Building a superpotential for a sum of two powers, one function at a time

In the continuum in three dimensions, H = −∇² + V(r) (ħ = 1, mass ½), with V(r) = r^(3/2) + 4√r. Bound the lowest level E with ℓ = 0 and with ℓ = 1 by factorizing H. Errors are relative to the kinetic energy.

Bounds are rounded outwards (lower ones down, upper ones up). Errors come from the printed numbers, unless stated otherwise.

For ℓ = 0 and any φ(r), let A = d/dr − 1/r + φ. On reduced radial functions H = A†A + L, where L = V + φ′ + 2φ/r − φ², so E ≥ inf L (Barta), as A†A ≥ 0. If the solution of Au = 0 has a finite norm and energy, it gives the upper bound ⟨L⟩. Maximizing inf L is a convex problem. Of 34 candidate terms, each step adds the one that does best and can be rounded and proved in interval arithmetic, with near ties going to the shorter formula. A few of the others, picked by rank, are compared with it, using unrounded and uncertified optima. The tables give each step's bounds, L at a few radii, and the time to round and prove the lower bound. Errors are measured from the middle of the node count's interval.

1. Alone, √r leaves an error of 17%. Using r e^(−0.5r) instead would make it 1.1 times as large, and using √(0.2 + r) instead would make it 1.4 times as large. With φ = 1.3√r, L = 3.25/√r + 4√r − 1.69r + r^(3/2) ≥ 6.55, tightest at r ≈ 0.92. Here u = r exp(−13r^(3/2)/15).
2. Adding r e^(−0.2r) removes 92% of the error. That gain would be 98% as large with r/(25 + r²), under 1% with 1/(2 + r) and under 1% with 1/r. With φ = 0.34√r + 1.16r e^(−0.2r), L = 0.85/√r + 4√r − 0.1156r + r^(3/2) + 3.48e^(−0.2r) − 0.232r e^(−0.2r) − 0.7888r^(3/2) e^(−0.2r) − 1.3456r²e^(−0.4r) ≥ 6.835, tightest at r ≈ 1.3. Here u = r exp(−17r^(3/2)/75 + 29e^(−0.2r) + 5.8r e^(−0.2r)).
3. Adding r/√(4 + r²) removes 51% of the error. That gain would be 82% as large with r^(3/4), under 1% with e^(−5r) and under 1% with 1/r. With φ = 0.31√r + 2r e^(−0.2r) − 1.461r/√(4 + r²), L = 0.775/√r + 4√r − 0.0961r + r^(3/2) + 6e^(−0.2r) − 0.4r e^(−0.2r) − 1.24r^(3/2) e^(−0.2r) − 4.383/√(4 + r²) + 0.90582r^(3/2)/√(4 + r²) − 4r²e^(−0.4r) + 5.844r²e^(−0.2r)/√(4 + r²) − 2.134521r²/(4 + r²) + 1.461r²/(4 + r²)^(3/2) ≥ 6.848, tightest at r ≈ 0.56 and 1.6.
4. Adding r e^(−0.04r²) removes 74% of the error. That gain would be 92% as large with r/(25 + r²). With φ = 0.14√r + 3.39r e^(−0.2r) − 2.73r/√(4 + r²) − 0.4183r e^(−0.04r²), φ′ = 0.07/√r + 0.678(5 − r)e^(−0.2r) − 10.92/(4 + r²)^(3/2) + 0.016732(2r² − 25)e^(−0.04r²) and L ≥ 6.8574, tightest at r ≈ 0.83 and 1.7.
5. Adding r/(25 + r²) removes 52% of the error. That gain would be 123% as large with r^(3/4) (which couldn't be rounded and proved). With φ = 0.17√r + 3.03r e^(−0.2r) − 2.258r/√(4 + r²) − 1.46r e^(−0.04r²) + 27.446r/(25 + r²), φ′ = 0.085/√r + 0.606(5 − r)e^(−0.2r) − 9.032/(4 + r²)^(3/2) + 0.0584(2r² − 25)e^(−0.04r²) − 27.446(5 + r)(r − 5)/(25 + r²)² and L ≥ 6.8591, tightest at r ≈ 0.34, 0.90 and 1.8.

A validated node count gives 6.86067500 < E < 6.86067501, with a kinetic energy near 1.82.
step | lower | error | upper | error | L(0.2) | L(0.55) | L(0.97) | L(1.5) | L(2) | time
1 | 6.55 | 17% | 6.881 | 1.1% | 8.81 | 6.83 | 6.56 | 6.85 | 7.40 | 9 ms
2 | 6.835 | 1.4% | 6.86157 | 0.049% | 6.937 | 6.845 | 6.847 | 6.842 | 6.963 | 30 ms
3 | 6.848 | 0.70% | 6.86084 | 0.0091% | 6.983 | 6.848 | 6.856 | 6.849 | 6.874 | 60 ms
4 | 6.8574 | 0.18% | 7520 | 413000% | 6.8603 | 6.8600 | 6.8580 | 6.8588 | 6.8650 | 90 ms
5 | 6.8591 | 0.087% | 6.8606770 | 0.00011% | 6.8726 | 6.8604 | 6.8593 | 6.8598 | 6.8606 | 0.1 s

Refitting without one term multiplies the final unrounded error by 57 (√r), 15 (r e^(−0.2r)), 11 (r/√(4 + r²)), 2.6 (r e^(−0.04r²)) and 2.1 (r/(25 + r²)). At step 5 the dual optimum (uncertified), the lowest-energy distribution that these terms can't rule out, puts probabilities 0.1488, 0.6208, 0.2301 and 0.0003 at r ≈ 0.327, 0.913, 1.76 and 5.03. Its ⟨r⟩ ≈ 1.02 and ⟨V⟩ ≈ 5.05 compare with the true 1.02 and 5.04.

For ℓ = 1, L = V + φ′ + 4φ/r − φ².

1. Alone, √r leaves an error of 11%. Using √(0.5 + r) instead would make it 1.5 times as large, and using r/√(1 + r²) instead would make it 1.7 times as large. With φ = 1.3√r, L = 5.85/√r + 4√r − 1.69r + r^(3/2) ≥ 8.96, tightest at r ≈ 1.4. Here u = r² exp(−13r^(3/2)/15).
2. Adding r/√(25 + r²) removes 95% of the error. That gain would be 95% as large with r/(25 + r²). With φ = 0.55√r + 3.25r/√(25 + r²), L = 2.475/√r + 4√r − 0.3025r + r^(3/2) + 16.25/√(25 + r²) − 3.575r^(3/2)/√(25 + r²) − 10.5625r²/(25 + r²) − 3.25r²/(25 + r²)^(3/2) ≥ 9.227, tightest at r ≈ 1.0. Here u = r² exp(−11r^(3/2)/30 − 3.25√(25 + r²)).
3. Adding r e^(−r) removes 66% of the error. That gain would be 79% as large with r/(1 + r²). With φ = 0.14√r + 4.48r/√(25 + r²) + 0.4306r e^(−r), φ′ = 0.07/√r + 112/(25 + r²)^(3/2) + 0.4306(1 − r)e^(−r) and L ≥ 9.2358, tightest at r ≈ 0.73 and 1.9.

A validated node count gives 9.2402924 < E < 9.2402925, with a kinetic energy near 2.59.
step | lower | error | upper | error | L(0.4) | L(0.95) | L(1.4) | L(2) | L(3) | time
1 | 8.96 | 11% | 9.262 | 0.84% | 11.36 | 9.22 | 8.97 | 9.24 | 10.43 | 7 ms
2 | 9.227 | 0.51% | 9.24042 | 0.0049% | 9.563 | 9.229 | 9.233 | 9.230 | 9.303 | 30 ms
3 | 9.2358 | 0.17% | 9.240351 | 0.0023% | 9.2517 | 9.2371 | 9.2382 | 9.2365 | 9.348 | 50 ms

At step 3 the dual optimum (uncertified), the lowest-energy distribution that these terms can't rule out, puts probabilities 0.33 and 0.67 at r ≈ 0.81 and 1.8. Its ⟨r⟩ ≈ 1.47 and ⟨V⟩ ≈ 6.64 compare with the true 1.47 and 6.65.

These factorizations alone put the excitation energy between 2.3751 and 2.3813.